Coupled CH₃ and CD₃ tops in dibromo(dimethyl)silane

In dibromo(dimethyl)silane (SMILES C[Si](C)(Br)Br), top 1 is a CH₃ on Si and top 2 a CD₃ on Si. Let φᵢ be top i's angle from the potential's minimum, right-handed about the bond that points out to it. With pᵢ = −i∂/∂φᵢ, yᵢ = 1 − cos 3φᵢ and sᵢ = sin 3φᵢ, the model on the torus is, in cm⁻¹,

H = 5.25p₁² + 2.64p₂² − 0.02p₁p₂ + 339y₁ + 339y₂ + 26y₁y₂ − 24s₁s₂.

The potential was fitted to MP2/def2-TZVP energies of relaxed structures (rms error 3 cm⁻¹), and the kinetic terms come from the moments of inertia; the rounded numbers define H. Each pᵢ is conserved modulo 3. Let E(σ₁,σ₂) be the lowest level with pᵢ ≡ σᵢ, and bound E(0,0), E(1,0), E(0,1), E(1,1) and E(1,−1) well enough to order them. All claims are about this model, not about experiment.

Bounds, including derived ones and the separated tops' levels, are rounded outwards (lower ones down, upper ones up), unless marked ≈. The percentage comes from the printed numbers.

First separate the tops, using −0.02p₁p₂ ≥ −0.01(p₁² + p₂²), 26y₁y₂ ≥ 0 and −24s₁s₂ ≥ −12(s₁² + s₂²). Then H ≥ h₁ + h₂, with h₁ = 5.24p₁² + 339y₁ − 12s₁² and h₂ = 2.63p₂² + 339y₂ − 12s₂². Plane waves with a bounded tail give their two lowest levels from below: h₁ has 83.742 and 245.796 for σ = 0, and 83.742 and 245.775 for σ = ±1; h₂ has 59.857 and 176.99 for σ = 0, and 59.857 and 176.99 for σ = ±1. The sum of the two tops' lowest levels bounds a sector's lowest level. The smaller sum with one top excited, β, bounds its next level.

In every sector the separable bound is 143.599, and β = 260.732.

Against the upper bound E(0,0) ≤ 148.626310 found below, this is 5.03 too low (3.4% of E(0,0), in 400 ms), whereas the product state closest to the last Ritz vector below gives E(0,0) ≤ 148.690, 0.064 higher. Switching on one coupling at a time (uncertified), −0.02p₁p₂ moves the level by −0.00013 and leaves a slack of 0.19; 26y₁y₂ moves the level by 0.32 and leaves a slack of 0.32; −24s₁s₂ moves the level by −0.069 and leaves a slack of 4.5.

In waves with pᵢ = σᵢ + 3kᵢ, the diagonal is the kinetic energy plus 704, and the elements for a step in (p₁, p₂) are −182.5 for ±(3, 0), −182.5 for ±(0, 3), 12.5 for ±(3, 3) and 0.5 for ±(3, −3). Keep |kᵢ| ≤ M. The Ritz vector's mean and variance, evaluated exactly, go into Temple's inequality with β. In the table it first beats the separable bound at M = 3, where it is 149.690 − 661.71/(260.732 − 149.690) ≈ 143.73 for E(0,0). Differences between sectors are taken before the levels' bounds are rounded.

M | E(0,0) | E(1,0) − E(0,0) | E(0,1) − E(0,0) | E(1,1) − E(1,−1) | time
1 | [−843, 235] | [−1258, 1082] | [−1177, 1080] | [−1400, 1402] | 7 ms
2 | [107, 161] | [−57, 55] | [−55, 55] | [−60, 60] | 10 ms
3 | [143.7, 149.7] | [−7, 7] | [−7, 7] | [−8, 8] | 30 ms
4 | [148.26, 148.69] | [−0.45, 0.42] | [−0.55, 0.45] | [−0.7, 0.7] | 50 ms
5 | [148.611, 148.628] | [−0.017, 0.018] | [−0.027, 0.018] | [−0.029, 0.029] | 60 ms
6 | [148.62594, 148.62635] | [−0.00001, 0.00079] | [−0.0008, 0.0005] | [−0.0008, 0.0008] | 100 ms
7 | [148.626304, 148.626310] | [0.000388, 0.000400] | [−1.2×10⁻⁵, 0.7×10⁻⁵] | [−1.3×10⁻⁵, 1.3×10⁻⁵] | 100 ms
8 | [148.626309, 148.626310] | [0.00039367, 0.00039379] | [5.1×10⁻⁷, 7.1×10⁻⁷] | [−1.4×10⁻⁷, 1.4×10⁻⁷] | 300 ms
9 | [148.626309, 148.626310] | [0.00039372, 0.00039374] | [6.443×10⁻⁷, 6.456×10⁻⁷] | [−10×10⁻¹⁰, 10×10⁻¹⁰] | 300 ms
10 | [148.626309, 148.626310] | [0.00039372, 0.00039373] | [6.4522×10⁻⁷, 6.4523×10⁻⁷] | [−4.9×10⁻¹², 3.9×10⁻¹²] | 300 ms
11 | [148.626309, 148.626310] | [0.00039372, 0.00039373] | [6.4522×10⁻⁷, 6.4523×10⁻⁷] | [−5.27×10⁻¹³, −4.97×10⁻¹³] | 500 ms
12 | [148.626309, 148.626310] | [0.00039372, 0.00039373] | [6.4522×10⁻⁷, 6.4523×10⁻⁷] | [−5.1190×10⁻¹³, −5.1182×10⁻¹³] | 600 ms

The sign of E(1,0) − E(0,0) is fixed at M = 7, the sign of E(0,1) − E(0,0) is fixed at M = 8 and the sign of E(1,1) − E(1,−1) is fixed at M = 11. The last row's bounds also put E(1,0) − E(0,1) in [0.00039308, 0.00039309] and E(1,1) − E(1,0) in [6.4523×10⁻⁷, 6.4524×10⁻⁷], so the order in dibromo(dimethyl)silane is E(0,0) < E(0,1) < E(1,0) < E(1,1) < E(1,−1). The splitting E(1,0) − E(0,0) is 11.803 to 11.804 MHz. For independent tops the splittings would add; here the mean of E(1,±1) departs from that by an amount in [2.92×10⁻¹², 2.93×10⁻¹²]. Alone, and uncertified, −0.02p₁p₂ would make E(1,1) − E(1,−1) equal to −3.1×10⁻¹³, and −24s₁s₂ to 6.1×10⁻¹⁵.

Gaps and ratios use the printed bounds unless stated. Intermediate decimals and uncertified values are each rounded from full precision. The conclusions use the row M = 12.